The hyperfine ground state of a vacancy with 18 nuclei

A spin 1, S₁, has H = Σ A S₁·I (model values, MHz) with 3 × ¹¹B (I = 3/2, A = 24), 3 × ¹⁴N (I = 1, A = 10), 3 × ¹¹B (I = 3/2, A = 5), 6 × ¹¹B (I = 3/2, A = 3) and 3 × ¹¹B (I = 3/2, A = −4). Bound the lowest energy E₀.

Bounds are rounded outwards (lower ones down, upper ones up), term by term in the sums for δ. Errors come from the printed bounds.

E₀ is at least the sum of the minima of H's parts, and for spins a ≤ b a dot product lies between −a(b+1) and ab. Nucleus by nucleus, E₀ ≥ −3×24×1×(3/2 + 1) − 3×10×1×(1 + 1) − 3×5×1×(3/2 + 1) − 6×3×1×(3/2 + 1) − 3×4×1×(3/2) = −340.5.

Call the groups' total spins S₂ to S₆. A star of bonds has no sign problem, so by Perron–Frobenius the ground state has each at its largest size, K = 3×3/2 = 9/2 for S₂, 3×1 = 3 for S₃, 3×3/2 = 9/2 for S₄, 6×3/2 = 9 for S₅ and 3×3/2 = 9/2 for S₆. Lieb–Mattis gives its total spin, S = |9/2 + 3 + 9/2 + 9 − 9/2 − 1| = 31/2. The collinear state gives E₀ ≤ −1×(24×9/2 + 10×3 + 5×9/2 + 3×9 + 4×9/2) = −205.5, and group by group E₀ ≥ −24×1×(9/2 + 1) − 10×1×(3 + 1) − 5×1×(9/2 + 1) − 3×1×(9 + 1) − 4×1×(9/2) = −247.5.

Slice the couplings into nested layers, each with one coupling to a sum of spins S(…):
  14 S₁·S₂ ≥ −14×1×(9/2 + 1) = −77
  5 S₁·S(2,3) ≥ −5×1×(15/2 + 1) = −42.5
  2 S₁·S(2,3,4) ≥ −2×1×(12 + 1) = −26
  3 S₁·S(2,3,4,5) ≥ −3×1×(21 + 1) = −66
  −4 S₁·S₆ ≥ −4×1×(9/2) = −18
So E₀ ≥ −229.5.

The negative couplings give at least −18, and the positive ones can be treated better. Split S₁ into 2 spins 1/2, and minimize each alone. For spin 1/2 and A > 0 the ground state has every group up and the central spin down, mixed with single flip-flops. Its energy is −ΣAK/2 − δ, where the secular equation reads δ = Σ A²K/(2ΣAK + 2δ − A). Here 2ΣAK = 375 and A²K = 24²×9/2 = 2592, 10²×3 = 300, 5²×9/2 = 112.5, 3²×9 = 81. The right side falls with δ, so upper and lower bounds alternate, starting from half the largest A:
  δ ≤ 12 gives δ ≥ 2592/375 + 300/389 + 112.5/394 + 81/396 ≥ 6.912 + 0.771 + 0.285 + 0.204 = 8.172
  δ ≥ 8.172 gives δ ≤ 2592/367.344 + 300/381.344 + 112.5/386.344 + 81/388.344 ≤ 7.057 + 0.787 + 0.292 + 0.209 = 8.345
  δ ≤ 8.345 gives δ ≥ 2592/367.69 + 300/381.69 + 112.5/386.69 + 81/388.69 ≥ 7.0494 + 0.7859 + 0.2909 + 0.2083 = 8.3345
  δ ≥ 8.3345 gives δ ≤ 2592/367.669 + 300/381.669 + 112.5/386.669 + 81/388.669 ≤ 7.0499 + 0.7861 + 0.291 + 0.2085 = 8.3355
So E₀ ≥ −18 − 2×(375/4 + 8.3355) = −222.171.

From above, couple spins of sizes a and b to c (a ⊗ b → c), step by step. In a coupled state Sᵢ acts as gᵢS(X) (projection theorem), with g = 1 at first. Joining X to Y adds the energy G times the product S(X)·S(Y), where G = Σ A gᵢgⱼ over the bonds between them:
  Align S(2,3,4) to 12: g = 1/4 for spin 3 and 3/8 for spin 9/2.
  S₁ with S(2,3,4), 1 ⊗ 12 → 11: product (132 − 2 − 156)/2 = −13, G = 24×(3/8) + 10×(1/4) + 5×(3/8) = 13.375, energy −173.875; g scales by (2 − 13)/132 = −1/12 and 13/12.
  S(1,2,3,4) with S₅, 11 ⊗ 9 → 20: product (420 − 132 − 90)/2 = 99, G = 3×(−1/12) = −0.25, energy −24.75; g scales by (132 + 99)/420 = 11/20 and 9/20.
  S(1…5) with S₆, 20 ⊗ 9/2 → 31/2: product (255.75 − 420 − 24.75)/2 = −94.5, G = −4×(−11/240) = 11/60, energy −17.325.
So E₀ ≤ −173.875 − 24.75 − 17.325 = −215.95, with S = 31/2.

Diagonalizing 2943 states certifies −221.41 ≤ E₀ ≤ −221.40 MHz. Measured from the upper end, and relative to the 15.9 that it gains below the collinear state, the errors are 749% for nuclei, 164% for groups, 51% for layers, 4.8% for δ and 34% for the coupled state. At total Sᶻ = 31/2, ⟨Sᶻ⟩ ≈ −0.900 for S₁, 4.322 for S₂, 2.933 for S₃, 4.436 for S₄, 8.919 for S₅ and −4.210 for S₆.